Anisotropic Rabi model: which of two sectors lies lower

A doublet (σz = ±1, σ₊ = σ₋† = |↑⟩⟨↓|) couples to an untruncated oscillator a. In units of a's quantum,
H = a†a + 0.1σz + 0.6(aσ₊ + a†σ₋) + 0.8(a†σ₊ + aσ₋).
E₁ is the lowest energy among the states that H connects to |0,↓⟩ (no quanta), and E₂ the same for |0,↑⟩. Enclose E₂ − E₁.

Bounds, which may include a small safety margin, are rounded outwards (lower ones down, upper ones up), and pivots are rounded down. Gaps come from the printed numbers.

First sector. aσ₊ annihilates |0,↓⟩, and a†σ₊ and a†σ₋ alternately generate |0,↓⟩, |1,↑⟩, |2,↓⟩, |3,↑⟩, |4,↓⟩, …. In this chain d(n) = ⟨n|H|n⟩ and β(n) = ⟨n−1|H|n⟩², counting sites from 0.
|2j,↓⟩: d(2j) = 2j − 0.1, β(2j) = 0.36(2j).
|2j+1,↑⟩: d(2j+1) = (2j+1) + 0.1 = 2j + 1.1, β(2j+1) = 0.64(2j+1).
Thus d = −0.1, 1.1, 1.9, 3.1, 3.9, 5.1, 5.9, 7.1, … and β = 0, 0.64, 0.72, 1.92, 1.44, 3.2, 2.16, 4.48, ….

Second sector. aσ₋ annihilates |0,↑⟩, and a†σ₋ and a†σ₊ alternately generate |0,↑⟩, |1,↓⟩, |2,↑⟩, |3,↓⟩, |4,↑⟩, ….
|2j,↑⟩: d(2j) = 2j + 0.1, β(2j) = 0.64(2j).
|2j+1,↓⟩: d(2j+1) = (2j+1) − 0.1 = 2j + 0.9, β(2j+1) = 0.36(2j+1).
Thus d = 0.1, 0.9, 2.1, 2.9, 4.1, 4.9, 6.1, 6.9, … and β = 0, 0.36, 1.28, 1.08, 2.56, 1.8, 3.84, 2.52, ….

In the first sector, ψ = (50, −30, 13, −6, 1) has Σψ² = 3606 and Σdψ² = −250 + 990 + 321.1 + 111.6 + 3.9 = 1176.6, and the links subtract 2(1500√0.64 + 390√0.72 + 78√1.92 + 6√1.44) ≥ 3292.4, so ⟨H⟩ ≤ (1176.6 − 3292.4)/3606 ≤ −0.586. For any weight q > 0, a link can lower the energy by at most qψ(n)² + (β/q)ψ(n−1)², by a completed square. So H ≥ diag R, with R(n) = d(n) − q(n) − β(n+1)/q(n+1) and q(0) = 0. In the second sector, q(2j) = 0.8(2j) and q(2j+1) = 0.8(2j+1) give
R(2j) = 2j + 0.1 − 0.8(2j) − 0.45 = 0.4j − 0.35,
R(2j+1) = 2j + 0.9 − 0.8(2j+1) − 0.8 = 0.4j − 0.7.
Beyond site 4, R(n) ≥ R(5) = 0.1 ≥ x = −0.412, so there the pivots of H − x, eliminated inwards by p(n) = d(n) − x − β(n+1)/p(n+1), are at least q(n). From q(5) = 4, rounding down:
p(4): 4.512 − 1.8/4 → 4.062
p(3): 3.312 − 2.56/4.062 → 2.681
p(2): 2.512 − 1.08/2.681 → 2.109
p(1): 1.312 − 1.28/2.109 → 0.705
p(0): 0.512 − 0.36/0.705 → 0.001
All are positive, so E₂ ≥ −0.412 > −0.586 ≥ E₁.

Conversely, for E₂, ψ = (20, −17, 9, −3, 1) has Σψ² = 780 and Σdψ² = 40 + 260.1 + 170.1 + 26.1 + 4.1 = 500.4, and the links subtract 2(340√0.36 + 153√1.28 + 27√1.08 + 3√2.56) ≥ 819.91, so ⟨H⟩ ≤ (500.4 − 819.91)/780 ≤ −0.409. For E₁, q(2j) = 0.8(2j) and q(2j+1) = 0.8(2j+1) give
R(2j) = 2j − 0.1 − 0.8(2j) − 0.8 = 0.4j − 0.9,
R(2j+1) = 2j + 1.1 − 0.8(2j+1) − 0.45 = 0.4j − 0.15.
Beyond site 4, R(n) ≥ R(6) = 0.3 ≥ x = −0.59, and from q(5) = 4:
p(4): 4.49 − 3.2/4 → 3.69
p(3): 3.69 − 1.44/3.69 → 3.299
p(2): 2.49 − 1.92/3.299 → 1.908
p(1): 1.69 − 0.72/1.908 → 1.312
p(0): 0.49 − 0.64/1.312 → 0.002
Hence 0.174 ≤ E₂ − E₁ ≤ −0.409 + 0.59 = 0.181.

With more digits, and the two gaps' sum relative to the splitting of about 0.177:
last site kept | E₁ | E₂ | both gaps/splitting | decided | time
1 | [−0.61, −0.49] | [−0.51, −0.22] | 2.3 | no | 5 ms
2 | [−0.601, −0.565] | [−0.417, −0.375] | 0.44 | yes | 4 ms
3 | [−0.5889, −0.5853] | [−0.415, −0.403] | 0.088 | yes | 5 ms
4 | [−0.58833, −0.58772] | [−0.41126, −0.41027] | 0.0090 | yes | 6 ms
6 | [−0.5881509, −0.5881463] | [−0.4110927, −0.4110841] | 7.5e-5 | yes | 7 ms
So 0.177053 ≤ E₂ − E₁ ≤ 0.177067 from the last row, against 0.2 without the coupling. The last row's upper states have ⟨a†a⟩ ≈ 0.386 and ⟨σz⟩ ≈ −0.472, against ⟨a†a⟩ ≈ 0.638 and ⟨σz⟩ ≈ 0.232 (uncertified).

With the couplings scaled by λ:
λ | E₂ − E₁
0.25 | [0.204, 0.205]
0.5 | [0.210, 0.211]
0.75 | [0.204, 0.205]
1 | [0.177, 0.178]
1.25 | [0.134, 0.135]
1.5 | [0.0897, 0.0898]
2 | [0.0255, 0.0256]